Delsarte–Yudin bounds for 40 particles on the sphere S⁴ with the image-screened repulsion 1/r − 1/√(r² + 1)

N = 40 classical particles lie on the unit sphere in ℝ⁵, and r is the chord between two. The energy E sums 1/r − 1/√(r² + 1) over all 780 pairs, and E₀ is its minimum.

Bounds are rounded outwards (lower ones down, upper ones up). Gaps come from the printed bounds, and shares of the gap are rounded so that they add up.

Write 1/r − 1/√(r² + 1) as f(t), with t = x·y = 1 − r²/2. The zonal polynomials of S⁴ are P₁ = t, P₂ = (5t² − 1)/4, P₃ = (7t³ − 3t)/4, P₄ = (21t⁴ − 14t² + 1)/8, P₅ = (33t⁵ − 30t³ + 5t)/8, P₆ = (429t⁶ − 495t⁴ + 135t² − 5)/64, … By the addition theorem, each structure factor S_k = 1 + (1/20) Σ_pairs P_k(t) is a sum of squares. For h = Σ c_k P_k,
E = 800 c₀ − 20 h(1) + Σ_pairs (f − h) + 20 Σ_(k≥1) c_k S_k,
so E₀ ≥ 800 c₀ − 20 h(1) if h ≤ f and c₁, c₂, … ≥ 0.

Where should h touch f? The uniform moments are ⟨t^j⟩ = 0, 1/5, 0, 3/35, 0, 1/21, … If S₁ to S_m vanished, a particle's 39 partners would have Σ t^j = 40⟨t^j⟩ − 1 = −1, 7, −1, 17/7, −1, 19/21, … up to j = m. Rule m, the Gauss or Radau quadrature for these sums, puts w partners at each root t of a polynomial. As f's derivatives are nonnegative, its Hermite interpolant there is an h ≤ f. Each has c_k ≥ 0, and proves E₀ ≥ 20 Σ w f. The last column is the rule's own 1 + Σ w P_(m+1)(t), which no real configuration can make negative. All entries are calculated from the unrounded t and w.
m | polynomial | t (w) | f(t) | lower bound | S_(m+1)
1 | 39t + 1 | −1/39 (39) | 0.1257 | 98.0 | −8.7
2 | (t + 1)(19t − 3) | −1 (6.18), 3/19 (32.82) | 0.05279, 0.1602 | 111.6 | −8.8
3 | 17t² + 2t − 3 | −0.483 (17.97), 0.365 (21.03) | 0.07851, 0.2238 | 122.32 | −2.8
4 | (t + 1)(21t² − 2t − 3) | −1 (1.6), −1/3 (20.25), 3/7 (17.15) | 0.05279, 0.09014, 0.2523 | 124.72 | −1.8
5 | 14t³ + 7t² − 4t − 1 | −0.753 (5.36), −0.206 (18.66), 0.460 (14.98) | 0.06296, 0.1025, 0.2687 | 125.497 | 1.5
At m = 6, the rule has a root outside (−1, 1). Rule 5 has S₇ = 3.6, S₈ = 0.29, S₉ = −0.79, S₁₀ = 1.5, S₁₁ = 1.2.

For an explicit h of degree 5, round the nodes to −0.75, −0.75, −0.2, −0.2, 0.45, 0.45 (doubled where h is tangent). Calculated unrounded and shown to 6 decimals, f's divided differences are
order 0: 0.063118, 0.063118, 0.103171, 0.103171, 0.263397, 0.263397
order 1: 0.047964, 0.072824, 0.109449, 0.246501, 0.538182
order 2: 0.045199, 0.066592, 0.210849, 0.448739
order 3: 0.038896, 0.120214, 0.365984
order 4: 0.067766, 0.204808
order 5: 0.114202
h = 0.063118 + 0.047964(t + 0.75) + 0.045199(t + 0.75)² + 0.038896(t + 0.75)²(t + 0.2) + 0.067766(t + 0.75)²(t + 0.2)² + 0.114202(t + 0.75)²(t + 0.2)²(t − 0.45)
= 0.12926 + 0.156547t + 0.16356t² + 0.207335t³ + 0.233358t⁴ + 0.114202t⁵
= 0.181974 + 0.272596 P₁ + 0.255306 P₂ + 0.177803 P₃ + 0.088898 P₄ + 0.027685 P₅.
Here f − h = (t + 0.75)²(t + 0.2)²(t − 0.45)² f⁽⁶⁾(ξ)/720 ≥ 0, h(1) = 1.00426 and E₀ ≥ 125.49.

Rule 5 violates S₉ ≥ 0. Linear programs go further, with h ≤ f proved in interval arithmetic.
degree | k > 5 held at S_k ≈ 0 | nearest shells t (w) with w ≥ 0.01, uncertified | lower bound | next S_k ≤ −0.002 (k ≤ 20) | seconds
9 | 9 | −0.371 (8.01), −0.124 (12.31), 0.465 (14.54) | 125.560 | – | 0.04

The best of 1000 numerical descents has, numerically, 3 kinds of site (16 + 16 + 8), with t from −1 to 0.567. Its verified energy gives 125.560 ≤ E₀ ≤ 125.808. Random positions average 156.00, so the correlation energy (the amount that the upper bound saves) is 30.19. Relative to the correlation energy, the gap is 92% at degree 1, 47% at 2, 12% at 3, 3.6% at 4, 1.0% at 5 and 0.82% at 9.

Of the remaining gap of 0.248, Σ (f − h) supplies 74.5% (all shares are uncertified, and from unrounded values). Here the trial's pairs are assigned to the relaxed optimum's nearest shell in t:
r | partners, relaxed | partners, trial | share of gap
1.035 | 14.5 | 14.4 | 36.3%
1.499 | 12.3 | 13.6 | 4.8%
1.656 | 8.01 | 8 | 2.6%
1.891 | 4.14 | 3 | 30.8%
The S_k supply 25.5%. Forbidding P_k at degree 9 adds the last column to the relative gap. A 0 means zero within the solvers' tolerance.
k | c_k | relaxed S_k | trial S_k | share of gap | loss
1 | 0.275 | 0 | 0 | 0% | 230%
2 | 0.260 | 0 | 0.0019 | 3.9% | 80%
3 | 0.184 | 0 | 0 | 0% | 39%
4 | 0.0945 | 0 | 0.020 | 15.3% | 10%
5 | 0.0324 | 0 | 2.2×10⁻⁶ | under 0.1% | 2.3%
6 | 0 | 1.7 | 2.2 | 0% | 0
7 | 0 | 3.1 | 2.0 | 0% | 0
8 | 0 | 0.38 | 1.0 | 0% | 0
9 | 0.00455 | 0 | 0.17 | 6.3% | 0.21%

No slack term can exceed the gap, so a ground state has every r ≥ 0.55 (by interval bounds on the last f − h; the trial's least is 0.931) and S₁ ≤ 0.248/(20c₁) ≤ 0.046, or |Σx| ≤ 1.4.